Ground-state phase diagram of the Ising model on the hexagonal lattice of chains

The infinite hexagonal lattice of chains consists of the integer points (x, y, z), with metric R² = 3x² + 3xy + 3y² + 2z². Each site has a spin σ = ±1, and H = Σ J σᵢσⱼ + Σ Y σᵢσⱼσₖσₗ, counting each pair once, with couplings labelled by symmetry class. Y acts on every image of the rectangle (0,0,0), (1,0,0), (0,0,1), (1,0,1) (3 per site).

class | R² | example | pairs per site
1 | 2 | (0,0,0) to (0,0,1) | 1
2 | 3 | (0,0,0) to (1,0,0) | 3
4 | 8 | (0,0,0) to (0,0,2) | 1

Bound the ground-state energy per site, E₀, for all real J₁, J₂, J₄ and Y.

With spatial averages C = ⟨σᵢσⱼ⟩ and U = ⟨σᵢσⱼσₖσₗ⟩, the energy per site is E = J₁C₁ + 3J₂C₂ + J₄C₄ + 3YU. An inequality that holds in every state of a small cluster can be averaged over all the cluster's symmetry images. That makes it a linear constraint on these moments in any configuration, periodic or not. Below, a, b, c, … are the values on a cluster's sites, in order, and brackets give the classes of their pairs.

On the straight row a (0,0,0), b (0,0,1), c (0,0,2) [ab, bc in class 1; ac in 4], ⟨(a−b+c)²⟩ = 3 − 4C₁ + 2C₄ ≥ 1, as the sum is odd, so L₁ = 1 − 2C₁ + C₄ ≥ 0.
On the equilateral triangle a (0,0,0), b (1,0,0), c (0,1,0) [all pairs in class 2], (a+b+c)² ≥ 1 gives L₂ = 1 + 3C₂ ≥ 0.
On the sites of L₁, (a+b+c)² ≥ 1 gives L₃ = 1 + 2C₁ + C₄ ≥ 0.
On the rectangle a (0,0,0), b (1,0,0), c (0,0,1), d (1,0,1), add these lines, whose means follow the arrows:
  −(ac + bd) → −2C₁
  abcd → U
Over 2⁴ states the least sum is −1, so L₄ = 1 − 2C₁ + U ≥ 0.
On the sites of L₄, add:
  −(ab + cd) → −2C₂
  abcd → U
Over 2⁴ states the least sum is −1, so L₅ = 1 − 2C₂ + U ≥ 0.
On the sites of L₄, add:
  ac + bd → 2C₁
  abcd → U
Over 2⁴ states the least sum is −1, so L₆ = 1 + 2C₁ + U ≥ 0.
On a (0,0,0), b (1,0,0), c (0,1,0), d (0,0,1), e (1,0,1), f (0,1,1), add:
  abde + acdf + bcef → 3U
Over 2⁶ states the least sum is −1, so L₇ = 1 + 3U ≥ 0.
On a (0,0,−2), b (1,0,−2), c (0,1,−2), d (0,0,−1), e (1,0,−1), f (0,1,−1), g (0,0,0), k (1,0,0), l (0,1,0), m (0,0,1), o (1,0,1), p (0,1,1), r (0,0,2), s (1,0,2), t (0,1,2), u (0,0,3), v (1,0,3), w (0,1,3), add:
  −3(ad + be + cf + ru + sv + tw) − 4(dg + ek + fl + gm + ko + lp + mr + os + pt) → −54C₁
  −(ab + ac + bc + uv + uw + vw) − 2(de + df + ef + rs + rt + st) − 3(gk + gl + kl + mo + mp + op) → −36C₂
  ag + bk + cl + dm + eo + fp + gr + ks + lt + mu + ov + pw → 12C₄
  3(degk + dfgl + efkl + gkmo + glmp + klop + mors + mprt + opst) + 2(abde + acdf + bcef + rsuv + rtuw + stvw) → 39U
Over 2¹⁸ states the least sum is −39, so L₈ = 13 − 18C₁ − 12C₂ + 4C₄ + 13U ≥ 0.
On the sites of L₈, add:
  4(dg + ek + fl + gm + ko + lp + mr + os + pt) + 3(ad + be + cf + ru + sv + tw) → 54C₁
  −(ab + ac + bc + uv + uw + vw) − 2(de + df + ef + rs + rt + st) − 3(gk + gl + kl + mo + mp + op) → −36C₂
  ag + bk + cl + dm + eo + fp + gr + ks + lt + mu + ov + pw → 12C₄
  3(degk + dfgl + efkl + gkmo + glmp + klop + mors + mprt + opst) + 2(abde + acdf + bcef + rsuv + rtuw + stvw) → 39U
Over 2¹⁸ states the least sum is −39, so L₉ = 13 + 18C₁ − 12C₂ + 4C₄ + 13U ≥ 0.

These, with the obvious 1 − C₄ ≥ 0 and 1 − U ≥ 0, enclose a polytope with 20 vertices. As E is linear, its least value at a vertex bounds E₀ from below.

vertex | k with Lₖ = 0 | C₁ | C₂ | C₄ | U | E
I | 1, 4, 5, 8 | 1 | 1 | 1 | 1 | J₁ + 3J₂ + J₄ + 3Y
II | 1, 2, 4 | 1 | −1/3 | 1 | 1 | J₁ − J₂ + J₄ + 3Y
III | 3, 5, 6, 9 | −1 | 1 | 1 | 1 | 3J₂ + J₄ + 3Y − J₁
IV | 2, 3, 6 | −1 | −1/3 | 1 | 1 | J₄ + 3Y − J₁ − J₂
V | 2, 3, 6, 7 | −1/3 | −1/3 | −1/3 | −1/3 | (−J₁ − 3J₂ − J₄ − 3Y)/3
VI | 1, 3, 5 | 0 | 1 | −1 | 1 | 3J₂ − J₄ + 3Y
VII | 1, 3, 5, 7 | 0 | 1/3 | −1 | −1/3 | J₂ − J₄ − Y
VIII | 1, 2, 3 | 0 | −1/3 | −1 | 1 | 3Y − J₂ − J₄
IX | 1, 2, 3, 7 | 0 | −1/3 | −1 | −1/3 | −J₂ − J₄ − Y
X | 4, 5, 7 | 1/3 | 1/3 | 1 | −1/3 | (J₁ + 3J₂ + 3J₄ − 3Y)/3
XI | 4, 5, 7, 8 | 1/3 | 1/3 | 1/3 | −1/3 | (J₁ + 3J₂ + J₄ − 3Y)/3
XII | 1, 4, 7, 8 | 1/3 | 1/9 | −1/3 | −1/3 | (J₁ + J₂ − J₄ − 3Y)/3
XIII | 2, 4, 7 | 1/3 | −1/3 | 1 | −1/3 | (J₁ − 3J₂ + 3J₄ − 3Y)/3
XIV | 1, 2, 4, 7 | 1/3 | −1/3 | −1/3 | −1/3 | (J₁ − 3J₂ − J₄ − 3Y)/3
XV | 5, 6, 7 | −1/3 | 1/3 | 1 | −1/3 | (3J₂ + 3J₄ − J₁ − 3Y)/3
XVI | 5, 6, 7, 9 | −1/3 | 1/3 | 1/3 | −1/3 | (3J₂ + J₄ − J₁ − 3Y)/3
XVII | 3, 6, 7, 9 | −1/3 | 1/9 | −1/3 | −1/3 | (J₂ − J₁ − J₄ − 3Y)/3
XVIII | 2, 6, 7 | −1/3 | −1/3 | 1 | −1/3 | (3J₄ − J₁ − 3J₂ − 3Y)/3
XIX | 1, 5, 7, 8 | 1/15 | 1/3 | −13/15 | −1/3 | (J₁ + 15J₂ − 13J₄ − 15Y)/15
XX | 3, 5, 7, 9 | −1/15 | 1/3 | −13/15 | −1/3 | (15J₂ − J₁ − 13J₄ − 15Y)/15

Periodic structures realize these:
I: σ = +1 everywhere.
II: σ = −1 only where y ≡ 0 mod 2 (2-site cell).
III: σ = −1 only where z ≡ 0 mod 2 (2-site cell).
IV: σ = −1 only where y + z ≡ 0 mod 2 (2-site cell).
V: σ = −1 only where x − y − z ≡ 0 mod 3 (3-site cell).
VI: σ = −1 only where z ≡ 0, 1 mod 4 (4-site cell).
VII: σ = −1 only where y − z ≡ 0, 1 mod 4 (4-site cell).
VIII: σ = −1 only where 2y + z ≡ 0, 1 mod 4 (4-site cell).
IX: σ = −1 only where x + 2y − z ≡ 0, 1 mod 4 (4-site cell).
X: σ = −1 only where 2x − 2y + 3z ≡ 0 mod 6 (6-site cell).
XI: σ = −1 only where 2x − 2y − z ≡ 0 mod 6 (6-site cell).
XII: σ = −1 only where x + 2y − z ≡ 0, 1, 2 mod 6 (6-site cell).
XIII: σ = −1 only where 2x − 2y + 3z ≡ 0, 1, 4 mod 6 (6-site cell).
XIV: σ = −1 only where 2x − 2y − z ≡ 0, 1, 2 mod 6 (6-site cell).
XV: σ = −1 only where 2x − 2y + 3z ≡ 0, 2 mod 6 (6-site cell).
XVI: σ = −1 only where 2x − 2y − z ≡ 0, 2 mod 6 (6-site cell).
XVII: σ = −1 only where 2x + y − 2z ≡ 0, 1, 2 mod 6 (6-site cell).
XVIII: σ = −1 only where 2x − 2y + 3z ≡ 0, 1 mod 6 (6-site cell).

No structure was found for XIX or XX, so the bounds do not meet everywhere. At J₁ = 3, J₂ = −1, J₄ = 1, Y = 1, for example, XX and VII give −46/15 ≤ E₀ ≤ −3, a gap of 0.61% of the range of the realized vertices' energies, −3 to 8. A realized vertex is a ground state wherever no adjacent vertex (in brackets) is lower, for example:
XVI: 3J₂ + J₄ + 6Y ≥ J₁ (III), J₄ ≥ 0 (XV), J₂ + J₄ ≤ 0 (XVII), 2J₁ ≥ 9J₄ (XX).
XVII: 4J₂ + 2J₄ + 6Y ≥ J₁ (III), J₂ ≤ 0 (V), J₂ + J₄ ≥ 0 (XVI), 2J₁ + 5J₂ ≥ 4J₄ (XX).
XVIII: 6Y ≥ J₁ (IV), J₄ ≤ 0 (V), J₁ ≥ 0 (XIII), J₂ ≥ 0 (XV).

The last table starts from the box in which each moment has its own range, and admits the Lₖ by cluster size. It counts the region's vertices and those that a structure realizes. The searches whose results were kept took 3 s.

inequalities | vertices | realized | relative volume
none | 16 | 2 | 6.86
up to 3 sites | 12 | 6 | 2.29
up to 4 sites | 10 | 6 | 1.10
up to 6 sites | 16 | 14 | 1.002
up to 18 sites | 20 | 18 | 1.000